Casimir bounds for a Heisenberg magnet on a strip of four triangles

Site i has spin sᵢ and spin vector Sᵢ (ħ = 1). Enclose the lowest eigenvalue E₀ of
  (a) H = 3S₁·S₂ + 3S₁·S₃ + S₂·S₃ + S₂·S₄ + 3S₃·S₄ + S₃·S₅ + S₄·S₅ + 3S₄·S₆ + 3S₅·S₆, with all spins 1
  (b) H = S₁·S₂ + S₁·S₃ + S₂·S₃ + S₂·S₄ + S₃·S₄ + S₃·S₅ + S₄·S₅ + S₄·S₆ + S₅·S₆, with all spins 1/2

Bounds are rounded outwards (lower ones down, upper ones up). Percentages come from the rounded numbers as printed.

(a) Giving each term its own lowest eigenvalue, E₀ ≥ −38. Larger blocks can do better, and the addition of angular momenta solves some of them.

If the spins of two groups of sites add up to p ≥ q, the scalar product of their spin vectors is at least −q(p + 1). Allowing stars (a site with some of its neighbours), write H as the sum of the left sides in
  S₁·S₂ ≥ −1·2 = −2
  S₃·S₄ ≥ −2
  S₅·S₆ ≥ −2
  2S₁·(S₂ + S₃) ≥ −2·1·3 = −6
  S₃·(S₁ + S₂ + S₄ + S₅) ≥ −1·5 = −5
  S₄·(S₂ + S₃ + S₅ + S₆) ≥ −5
  2S₆·(S₄ + S₅) ≥ −6
The shared terms add up: 1 + 2 = 3 for S₁·S₂, S₅·S₆, S₄·S₆; 1 + 1 + 1 = 3 for S₃·S₄; 2 + 1 = 3 for S₁·S₃. So E₀ ≥ −28.

Over all pairs of a group with total spin S, Σ Sᵢ·Sⱼ = [S(S+1) − Σ sᵢ(sᵢ+1)]/2. Allowing fully connected groups, write H as the sum of the left sides in
  S₁·S₂ ≥ −2
  2S₅·S₆ ≥ −2·1·2 = −4
  S₁·(S₂ + S₃) ≥ −1·3 = −3
  S₃·(S₁ + S₄ + S₅) ≥ −1·4 = −4
  S₄·(S₃ + S₆) ≥ −3
  S₄·(S₂ + S₃ + S₆) ≥ −4
  S₁·S₂ + S₁·S₃ + S₂·S₃ ≥ (0 − 3·2)/2 = −3
  S₄·S₅ + S₄·S₆ + S₅·S₆ ≥ −3
Here 1 + 1 + 1 = 3 for S₁·S₂, S₁·S₃, S₃·S₄, S₄·S₆; 2 + 1 = 3 for S₅·S₆. So E₀ ≥ −26. Allowing bipartite blocks (two groups with every bond between them) gains nothing.

For an upper bound, take the state with
  S₁ + S₄ + S₅ (spin 3) and S₂ + S₃ + S₆ (spin 3) coupled to spin 0, with scalar product −12
In a group of sites at its largest spin p, Sᵢ acts as sᵢ/p times the group's spin, and an inner bond gives sᵢsⱼ. This gives ⟨H⟩ = 3·(−4/3) + 3·(−4/3) + 1 − 4/3 + 3·(−4/3) − 4/3 + 1 + 3·(−4/3) + 3·(−4/3) = −62/3 ≤ −20.6666.

Hence −26 ≤ E₀ ≤ −20.6666, a gap of 26% of the trial energy's depth below the spectrum's mean (at 0). Numerically (uncertified) E₀ ≈ −22.2899, so the lower bound has 70% of the slack.

(b) Term by term, E₀ ≥ −27/4.

Allowing stars, write H as the sum of the left sides in
  (1/2)S₁·(S₂ + S₃) ≥ −(1/2)·(1/2)·2 = −1/2
  (1/2)S₂·(S₁ + S₃ + S₄) ≥ −(1/2)·(1/2)·(5/2) = −5/8
  (1/2)S₃·(S₁ + S₂ + S₄ + S₅) ≥ −(1/2)·(1/2)·3 = −3/4
  (1/2)S₄·(S₂ + S₃ + S₅ + S₆) ≥ −3/4
  (1/2)S₅·(S₃ + S₄ + S₆) ≥ −5/8
  (1/2)S₆·(S₄ + S₅) ≥ −1/2
Here 1/2 + 1/2 = 1 for S₁·S₂, S₁·S₃, S₂·S₃, S₂·S₄, S₃·S₄, S₃·S₅, S₄·S₅, S₄·S₆, S₅·S₆. So E₀ ≥ −15/4 = −3.75.

Allowing fully connected groups, write H as the sum of the left sides in
  (1/3)S₂·(S₁ + S₄) ≥ −(1/3)·(1/2)·2 = −1/3
  (1/3)S₃·(S₁ + S₅) ≥ −1/3
  (1/3)S₄·(S₂ + S₃ + S₆) ≥ −(1/3)·(1/2)·(5/2) = −5/12
  (1/3)S₅·(S₃ + S₆) ≥ −1/3
  (2/3)[S₁·S₂ + S₁·S₃ + S₂·S₃] ≥ (2/3)(3/4 − 3·(3/4))/2 = −1/2
  (1/3)[S₂·S₃ + S₂·S₄ + S₃·S₄] ≥ (1/3)(3/4 − 3·(3/4))/2 = −1/4
  (1/3)[S₃·S₄ + S₃·S₅ + S₄·S₅] ≥ −1/4
  (2/3)[S₄·S₅ + S₄·S₆ + S₅·S₆] ≥ −1/2
Here 1/3 + 2/3 = 1 for S₁·S₂, S₁·S₃, S₄·S₆, S₅·S₆, S₄·S₅; 1/3 + 1/3 + 1/3 = 1 for S₂·S₄, S₃·S₅, S₃·S₄; 2/3 + 1/3 = 1 for S₂·S₃. So E₀ ≥ −35/12 ≥ −2.9167. Allowing bipartite blocks gains nothing.

For an upper bound, take 3a + 3b − c, where a = (1,2)(3,5)(4,6), b = (1,3)(2,4)(5,6), c = (1,4)(2,5)(3,6) are products of singlets (↑↓ − ↓↑)/√2. Between two of them, Sᵢ·Sⱼ is −3/4 or 3/4 times the overlap if their bonds link i to j in an odd or even number of steps, and otherwise 0. So
  ⟨a|H|a⟩ = (3/4)(−1 − 1 − 1) = −9/4
  ⟨a|b⟩ = 1/4, ⟨a|H|b⟩ = (3/16)(−1 − 1 + 1 − 1 − 1 − 1 + 1 − 1 − 1) = −15/16
  ⟨a|c⟩ = 1/4, ⟨a|H|c⟩ = (3/16)(−1 − 1 + 1 + 1 + 1 − 1 − 1 − 1 + 1) = −3/16
  ⟨b|H|b⟩ = (3/4)(−1 − 1 − 1) = −9/4
  ⟨b|c⟩ = 1/4, ⟨b|H|c⟩ = (3/16)(1 − 1 − 1 − 1 + 1 + 1 + 1 − 1 − 1) = −3/16
  ⟨c|H|c⟩ = (3/4)(0) = 0
and ⟨H⟩ = [9·(−9/4) + 18·(−15/16) − 6·(−3/16) + 9·(−9/4) − 6·(−3/16)]/[9 + 18·(1/4) − 6·(1/4) + 9 − 6·(1/4) + 1] = −441/164 ≤ −2.6890.

Hence −2.9167 ≤ E₀ ≤ −2.6890, a gap of 8.5% of the trial energy's depth below the spectrum's mean (at 0). Numerically E₀ ≈ −2.7087, so the lower bound has 91% of the slack.